How much frustration a ferromagnet on a four-coordinated tetragonal net survives, J = (J₁, −0.5, −1)

Spins 1/2 sit on an infinite four-coordinated tetragonal net. Its 3D cell has eight sites (A1 to A8), and A5(−1,−1,0) is A5 shifted by (−1,−1,0) cells. Each cell's 16 bonds form three symmetry classes:
class 1, J₁ > 0: A1–A5(−1,−1,0), A2–A6, A3–A7(1,−1,0), A4–A8 (making dimers)
class 2, J₂ = −0.5: A1–A3, A1–A7, A2–A4, A2–A8(1,1,0), A3–A5, A4–A6(1,−1,0), A5–A7, A6–A8(0,2,0) (making squares)
class 3, J₃ = −1: A1–A2, A3–A4(0,0,−1), A5–A6(1,0,0), A7–A8(0,1,−1) (making dimers)
H = Σ J Sᵢ·Sⱼ counts each bond once, with ħ = 1. Bound J₁*, the largest J₁ at which the fully polarized state is a ground state.

Bounds are rounded outwards (lower ones down, upper ones up). Gaps and percentages come from the printed bounds.

Let p₁, p₂, p₃ average the singlet projector Π = 1/4 − S·S by class. A cell's energy exceeds the polarized state's by −4J₁p₁ + 4p₂ + 4p₃. Three spins obey aΠ₁₂ + bΠ₂₃ ≥ Π₁₃/(1/a + 1/b) for a, b > 0, like conductances in series. The path A1–A2–A4–A3(0,0,1)–A5(0,0,1)–A7(0,0,1)–A8(0,1,0)–A6(0,−1,0)–A5(−1,−1,0) spans a class-1 bond. Sharing each ferromagnetic coupling among that path's symmetry copies gives 1/4 to each of its four class-2 bonds and 1/4 to each of its four class-3 bonds. So J₁* ≥ 1/(4 × 4 + 4 × 4) = 1/32.

To test magnons of long wavelength, tilt the spins by small angles proportional to u = 0, −1, 0, 0, 2, 11, 2, 0 on A1, A2, A3, A4, A5, A6, A7, A8, growing by −8, 5 and 1 per cell along the axes. A bond's Π is then proportional to (Δu)², and by class Σ(Δu)² is 5² + 11² + 12² = 290, 2 × 1² + 4 × 2² = 18 and 3 × 1² + 2² = 7. So J₁* ≤ (0.5 × 18 + 7)/290 = 8/145 < 0.056.

This optimized state lies below the polarized one for J₁ over its entry, by interval arithmetic.
state | J₁* ≤
one magnon, with Bloch phases (0°, 2°, −1°) per cell | 0.053
A search for compact bound states of two, three or four magnons found none that beats one magnon.

Spread the coefficients of −4J₁p₁ + 4p₂ + 4p₃ over a cluster to make an operator W, perhaps with added terms whose weights cancel over equivalent places. If W ≥ 0, then summing its symmetry copies shows that no state lies below the polarized one, so J₁* ≥ J₁. Here are three of 18 clusters tried with tuned weights, each the best trade-off of bound and simplicity in its size range:
I, a 9-site ring with one of its 17 neighbours: A1, A2, A4, A6(1,−1,0), A5(0,−1,0), A7(0,−1,0), A8(0,0,−1), A4(0,0,−1), A3, A8(1,1,0)
II, a 9-site ring with three of its 17 neighbours: A1, A2, A4, A6(1,−1,0), A5(0,−1,0), A7(0,−1,0), A8(0,0,−1), A4(0,0,−1), A3, A1(0,−1,0), A3(0,−1,0), A5
III, a 9-site ring with five of its 17 neighbours: A1, A2, A4, A6(1,−1,0), A5(0,−1,0), A7(0,−1,0), A8(0,0,−1), A4(0,0,−1), A3, A1(0,−1,0), A3(0,−1,0), A5, A7, A8(1,1,0)
The table has the best J₁ at which a search by Newton's method certified each, to 0.001, with the number of free weights in brackets.
cluster | sites | equal weights | tuned weights | added pair terms | added four-site terms | gap relative to 0.053 | seconds
I | 10 | 0.029 | 0.031 (3) | 0.039 (6) | 0.039 (7) | 26% | 0.6
II | 12 | 0.021 | 0.031 (10) | 0.046 (37) | not run | 13% | 6
III | 14 | 0.021 | 0.031 (6) | 0.047 (18) | not run | 11% | 11

At J₁ = 0.031, number the sites of I from 1 to 10 and share out these weights evenly:
Π, class 1, total −0.124: −0.124 over 7–8
Π, class 2, total 4: 2 over 1–9, 5–6; 1 over 2–3, 4–10; 1 over 2–10, 3–4
Π, class 3, total 4: 2 over 1–2, 4–5; 2 over 6–7, 8–9
Interval Cholesky factorization proves W ≥ 0.00053 outside the polarized multiplet, where it vanishes, so J₁* ≥ 0.031.

The best lower bound is the table's entry for III with added pair terms, whose certificate isn't printed. So 0.047 ≤ J₁* ≤ 0.053. Cluster III closes 72% of the distance from 0.03125 to 0.053. No state tried beats the single magnon's 0.053, but the bounds leave room for one.